Rotating before bounding: a compass model in a field on a triangle

Each site has a spin ½ with Pauli matrices X, Y, Z, and a string is a product of these. Enclose the lowest eigenvalue E₀ of
  (a) H = −3X₁X₂ − 3Z₁Z₃ − 3Y₂Y₃ − 2Y₁ − Y₂ − 2Y₃
  (b) H = −Y₁Y₂ − X₁X₃ + 3Z₂Z₃ − 2X₁ − X₂ − X₃
  (c) H = −Z₁Z₂ − X₁X₃ − Y₂Y₃ − X₁ − X₂ − X₃ − Z₁ − Z₂ − 2Z₃

Bounds, including intermediate ones, are rounded outwards (lower ones down, upper ones up). Percentages come from the rounded numbers as printed.

(a) A sum Σ aP of mutually anticommuting strings squares to Σ a², so it is at least −√(Σ a²). Splitting the terms into such groups,
  −3X₁X₂ − 3Z₁Z₃ − 3Y₂Y₃ ≥ −√(9 + 9 + 9) = −3√3
  −2Y₁ − Y₂ − 2Y₃ ≥ −5 (term by term)
and E₀ ≥ −5 − 3√3 ≥ −10.1962.

A unitary U = exp(iθG/2) keeps the spectrum but changes this bound, so G and θ can be chosen to improve it. A string P that anticommutes with G becomes U†PU = cP + i·sPG, where c = cos θ and s = sin θ. G = X₁Z₂Y₃ with c = 0.6, s = 0.8 sends
  −3X₁X₂ → −1.8X₁X₂ − 2.4Y₂Y₃, −3Y₂Y₃ → −1.8Y₂Y₃ + 2.4X₁X₂, −2Y₁ → −1.2Y₁ − 1.6Z₁Z₂Y₃, −Y₂ → −0.6Y₂ + 0.8X₁X₂Y₃
and gives H′ = 0.6X₁X₂ − 4.2Y₂Y₃ − 3Z₁Z₃ − 1.2Y₁ − 1.6Z₁Z₂Y₃ − 0.6Y₂ + 0.8X₁X₂Y₃ − 2Y₃.
G = Z₁X₃ with c = 0.96, s = 0.28 sends
  0.6X₁X₂ → 0.576X₁X₂ + 0.168Y₁X₂X₃, −4.2Y₂Y₃ → −4.032Y₂Y₃ − 1.176Z₁Y₂Z₃, −3Z₁Z₃ → −2.88Z₁Z₃ + 0.84Y₃, −1.2Y₁ → −1.152Y₁ + 0.336X₁X₃, −1.6Z₁Z₂Y₃ → −1.536Z₁Z₂Y₃ − 0.448Z₂Z₃, −2Y₃ → −1.92Y₃ − 0.56Z₁Z₃
and gives H″ = 0.576X₁X₂ + 0.168Y₁X₂X₃ − 4.032Y₂Y₃ − 1.176Z₁Y₂Z₃ − 3.44Z₁Z₃ − 1.08Y₃ − 1.152Y₁ + 0.336X₁X₃ − 1.536Z₁Z₂Y₃ − 0.448Z₂Z₃ − 0.6Y₂ + 0.8X₁X₂Y₃.

Grouping again,
  −1.152Y₁ − 1.176Z₁Y₂Z₃ + 0.8X₁X₂Y₃ ≥ −1.831
  0.576X₁X₂ − 0.6Y₂ + 0.168Y₁X₂X₃ ≥ −0.849
  0.336X₁X₃ − 0.448Z₂Z₃ − 1.08Y₃ ≥ −1.217
  −3.44Z₁Z₃ − 1.536Z₁Z₂Y₃ − 4.032Y₂Y₃ ≥ −5.519
so E₀ ≥ −9.416.

For an upper bound, use the original H and take the state (unnormalized, with Z = 1 on ↑):
  −5i|↑↑↑⟩ + 3|↑↑↓⟩ + 7|↑↓↑⟩ + 5i|↑↓↓⟩ + 5|↓↑↑⟩ + 7i|↓↑↓⟩ + 3i|↓↓↑⟩ − 5|↓↓↓⟩ on sites 1, 2 and 3, with ⟨Y₁⟩ = ⟨Y₂Y₃⟩ = 23/27, ⟨Y₂⟩ = ⟨Y₃⟩ = 25/27, ⟨X₁X₂⟩ = ⟨Z₁Z₃⟩ = 10/27
This gives ⟨H⟩ = −3·(10/27) − 3·(10/27) − 3·(23/27) − 2·(23/27) − 25/27 − 2·(25/27) = −250/27 ≤ −9.2592.

Hence −9.416 ≤ E₀ ≤ −9.2592, a gap of 1.7% of the trial energy's depth below the spectrum's mean (at 0). Numerically (uncertified) E₀ ≈ −9.2690, so the lower bound has 94% of the slack.

(b) Grouping the terms,
  −Y₁Y₂ − X₁X₃ + 3Z₂Z₃ ≥ −√(1 + 1 + 9) = −√11
  −2X₁ − X₂ − X₃ ≥ −4 (term by term)
and E₀ ≥ −4 − √11 ≥ −7.3167.

G = Y₂Z₃ with c = 0.96, s = 0.28 sends
  −X₁X₃ → −0.96X₁X₃ − 0.28X₁Y₂Y₃, 3Z₂Z₃ → 2.88Z₂Z₃ + 0.84X₂, −X₂ → −0.96X₂ + 0.28Z₂Z₃, −X₃ → −0.96X₃ − 0.28Y₂Y₃
and gives H′ = −Y₁Y₂ − 0.96X₁X₃ − 0.28X₁Y₂Y₃ + 3.16Z₂Z₃ − 0.12X₂ − 2X₁ − 0.96X₃ − 0.28Y₂Y₃.
G = Z₂Y₃ with c = 0.96, s = 0.28 sends
  −Y₁Y₂ → −0.96Y₁Y₂ + 0.28Y₁X₂Y₃, −0.96X₁X₃ → −0.9216X₁X₃ + 0.2688X₁Z₂Z₃, −0.28X₁Y₂Y₃ → −0.2688X₁Y₂Y₃ + 0.0784X₁X₂, 3.16Z₂Z₃ → 3.0336Z₂Z₃ + 0.8848X₃, −0.12X₂ → −0.1152X₂ − 0.0336Y₂Y₃, −0.96X₃ → −0.9216X₃ + 0.2688Z₂Z₃, −0.28Y₂Y₃ → −0.2688Y₂Y₃ + 0.0784X₂
and gives H″ = −0.96Y₁Y₂ + 0.28Y₁X₂Y₃ − 0.9216X₁X₃ + 0.2688X₁Z₂Z₃ − 0.2688X₁Y₂Y₃ + 0.0784X₁X₂ + 3.3024Z₂Z₃ − 0.0368X₃ − 0.0368X₂ − 0.3024Y₂Y₃ − 2X₁.

Grouping again,
  −2X₁ + 0.28Y₁X₂Y₃ ≥ −2.02
  −0.0368X₂ + 0.2688X₁Z₂Z₃ ≥ −0.272
  0.0784X₁X₂ − 0.3024Y₂Y₃ ≥ −0.313
  −0.96Y₁Y₂ − 0.9216X₁X₃ + 3.3024Z₂Z₃ ≥ −3.561
  −0.0368X₃ − 0.2688X₁Y₂Y₃ ≥ −0.272
so E₀ ≥ −6.438.

For an upper bound, use the original H and take the state:
  2|↑↑↑⟩ + 5|↑↑↓⟩ + 6|↑↓↑⟩ + 3|↑↓↓⟩ + 3|↓↑↑⟩ + 6|↓↑↓⟩ + 5|↓↓↑⟩ + 2|↓↓↓⟩ on sites 1, 2 and 3, with ⟨X₁⟩ = 36/37, ⟨X₂⟩ = ⟨X₁X₃⟩ = 27/37, ⟨X₃⟩ = 28/37, ⟨Y₁Y₂⟩ = 8/37, ⟨Z₂Z₃⟩ = −24/37
This gives ⟨H⟩ = −8/37 − 27/37 + 3·(−24/37) − 2·(36/37) − 27/37 − 28/37 = −234/37 ≤ −6.3243.

Hence −6.438 ≤ E₀ ≤ −6.3243, a gap of 1.8% of the trial energy's depth below the spectrum's mean (at 0). Numerically E₀ ≈ −6.3353, so the lower bound has 90% of the slack.

(c) Grouping the terms,
  −X₁ − Z₁ ≥ −√(1 + 1) = −√2
  −X₂ − Z₂ ≥ −√(1 + 1) = −√2
  −Z₁Z₂ − X₁X₃ ≥ −√(1 + 1) = −√2
  −X₃ − 2Z₃ − Y₂Y₃ ≥ −√(1 + 4 + 1) = −√6
and E₀ ≥ −3√2 − √6 ≥ −6.6922.

G = X₁Y₃ with c = 0.6, s = 0.8 sends
  −Z₁Z₂ → −0.6Z₁Z₂ + 0.8Y₁Z₂Y₃, −X₁X₃ → −0.6X₁X₃ + 0.8Z₃, −X₃ → −0.6X₃ + 0.8X₁Z₃, −Z₁ → −0.6Z₁ + 0.8Y₁Y₃, −2Z₃ → −1.2Z₃ − 1.6X₁X₃
and gives H′ = −0.6Z₁Z₂ + 0.8Y₁Z₂Y₃ − 2.2X₁X₃ − 0.4Z₃ − Y₂Y₃ − X₁ − X₂ − 0.6X₃ + 0.8X₁Z₃ − 0.6Z₁ + 0.8Y₁Y₃ − Z₂.

Grouping again,
  −X₁ − 0.6Z₁ + 0.8Y₁Y₃ ≥ −1.415
  −X₂ − Z₂ ≥ −1.415
  −0.6Z₁Z₂ − 2.2X₁X₃ + 0.8X₁Z₃ − Y₂Y₃ ≥ −2.616
  −0.6X₃ − 0.4Z₃ + 0.8Y₁Z₂Y₃ ≥ −1.078
so E₀ ≥ −6.524.

For an upper bound, use the original H and take the state:
  6|↑↑↑⟩ + 2|↑↑↓⟩ + 2|↑↓↑⟩ + 2|↓↑↑⟩ + |↓↑↓⟩ + |↓↓↑⟩ on sites 1, 2 and 3, with ⟨X₁⟩ = ⟨Z₁Z₂⟩ = 16/25, ⟨Z₁⟩ = 19/25, ⟨X₂⟩ = ⟨X₃⟩ = 14/25, ⟨Z₂⟩ = ⟨Z₃⟩ = 4/5, ⟨X₁X₃⟩ = 2/5, ⟨Y₂Y₃⟩ = 1/5
This gives ⟨H⟩ = −16/25 − 2/5 − 1/5 − 16/25 − 14/25 − 14/25 − 19/25 − 4/5 − 2·(4/5) = −6.16.

Hence −6.524 ≤ E₀ ≤ −6.16, a gap of 5.9% of the trial energy's depth below the spectrum's mean (at 0). Numerically E₀ ≈ −6.1865, so the lower bound has 93% of the slack.